A waveguide of width 4 with three bulges

x | 0 | 6 | 8 | 12 | 18 | 20 | 22 | 24 | 26
ceiling | 4 | 7 | 6 | 7 | 8 | 7 | 8 | 5 | 4
floor | 0 | 0 | 0 | 0 | 0 | 0 | 0 | 0 | 0

Two hard walls run straight between these heights, and level beyond them. Bound the eigenvalues λₙ of −∇² below the continuum.

Bounds are rounded outwards (lower ones down, upper ones up), and all levels with the potential V are rounded down. Gaps and percentages come from the printed numbers.

The continuum's edge is π²/16 = 0.6168503. A cross-section of width w costs at least V = π²/w², so the lowest level of −f″ + Vf is a lower bound. Trial states f(x) times the local transverse ground state instead see W = V + (π²(a² + ab + b²)/3 + (a − b)²/4)/w², where a and b are the floor's and ceiling's slopes. So every level of −f″ + Wf is an upper bound (Born–Huang).

x | w | a, b | Ww²
0 to 6 | 4 to 7 | 0, 1/2 | 13π²/12 + 1/16 = 10.75
6 to 8 | 7 to 6 | 0, −1/2 | 13π²/12 + 1/16 = 10.75
8 to 12 | 6 to 7 | 0, 1/4 | 49π²/48 + 1/64 = 10.09
12 to 18 | 7 to 8 | 0, 1/6 | 109π²/108 + 1/144 = 9.968
18 to 20 | 8 to 7 | 0, −1/2 | 13π²/12 + 1/16 = 10.75
20 to 22 | 7 to 8 | 0, 1/2 | 13π²/12 + 1/16 = 10.75
22 to 24 | 8 to 5 | 0, −3/2 | 7π²/4 + 9/16 = 17.83
24 to 26 | 5 to 4 | 0, −1/2 | 13π²/12 + 1/16 = 10.75

At the energy edge − κ², the solution that decays on the left starts with f′/f = κ. By Sturm, a level lies lower exactly if f has a node or ends with f′/f < −κ. In unit steps, integrate with each step's least V at κ = 0.65, and with its largest W at κ = 0.62. The integration carries unrounded values.

to x | w there | least V | f′/f | largest W | f′/f
1 | 9/2 | 0.487 | 0.576 | 0.672 | 0.651
2 | 5 | 0.395 | 0.496 | 0.531 | 0.580
3 | 11/2 | 0.326 | 0.422 | 0.430 | 0.496
4 | 6 | 0.274 | 0.354 | 0.356 | 0.416
5 | 13/2 | 0.234 | 0.291 | 0.299 | 0.342
6 | 7 | 0.201 | 0.231 | 0.255 | 0.272
7 | 13/2 | 0.201 | 0.193 | 0.255 | 0.231
8 | 6 | 0.234 | 0.195 | 0.299 | 0.241
9 | 25/4 | 0.253 | 0.212 | 0.280 | 0.233
10 | 13/2 | 0.234 | 0.207 | 0.258 | 0.210
11 | 27/4 | 0.217 | 0.190 | 0.239 | 0.179
12 | 7 | 0.201 | 0.166 | 0.221 | 0.142
13 | 43/6 | 0.192 | 0.140 | 0.203 | 0.099
14 | 22/3 | 0.184 | 0.113 | 0.194 | 0.055
15 | 15/2 | 0.175 | 0.085 | 0.185 | 0.006
16 | 23/3 | 0.168 | 0.054 | 0.177 | −0.050
17 | 47/6 | 0.161 | 0.019 | 0.170 | −0.120
18 | 8 | 0.154 | −0.022 | 0.162 | −0.218
19 | 15/2 | 0.154 | −0.064 | 0.191 | −0.334
20 | 7 | 0.175 | −0.088 | 0.219 | −0.523
21 | 15/2 | 0.175 | −0.118 | 0.219 | −1.128
22 | 8 | 0.154 | −0.180 | 0.191 | node
23 | 13/2 | 0.154 | −0.270 | 0.422 | –
24 | 5 | 0.234 | −0.316 | 0.713 | –
25 | 9/2 | 0.395 | −0.181 | 0.531 | –
26 | 4 | 0.487 | 0.103 | 0.672 | –

The first ends above −0.65 with no node, so no level is below 0.1943. The second has a node, so λ₁ ≤ 0.2325. These and finer steps give these levels, where with V only the first is a bound:

step | levels with V | with W
1 | 0.1967, 0.2633, 0.3300, 0.4308, 0.5419 | 0.2236, 0.3141, 0.4000, 0.5159
1/4 | 0.2030, 0.2740, 0.3428, 0.4454, 0.5591 | 0.2173, 0.3017, 0.3825, 0.4941, 0.6054
1/32 | 0.2049, 0.2773, 0.3470, 0.4501, 0.5643 | 0.2156, 0.2983, 0.3779, 0.4883, 0.5995

Cutting off a lead 1.5 widths down with a Robin wall of coefficient κ leaves a tail that costs at least its threshold minus κ². So λₙ is at least the smaller of that and the cut region's n-th level, which finite elements bound by Lehmann–Goerisch. The same functions, with tails that decay at the rate κ, give upper bounds. Binding is the edge minus the upper bound.

n | κ | lower | upper | binding/edge | gap/binding
1 | 0.637 | 0.210890 | 0.210892 | 65.8% | 0.00049%
2 | 0.5728 | 0.288593 | 0.288594 | 53.2% | 0.00030%
3 | 0.5024 | 0.364343 | 0.364344 | 40.9% | 0.00040%
4 | 0.3819 | 0.470909 | 0.470911 | 23.7% | 0.0014%
5 | 0.1923 | 0.579826 | 0.579829 | 6.00% | 0.0081%

Neumann cuts at x = 0 and 26 leave level 6 at or above 0.6614, so exactly five levels lie below the edge. Of the binding energies of the first five, in steps of 1/32, V gives 101%, 103%, 107%, 114% and 142%, and W gives 99%, 97%, 95%, 88% and 47%.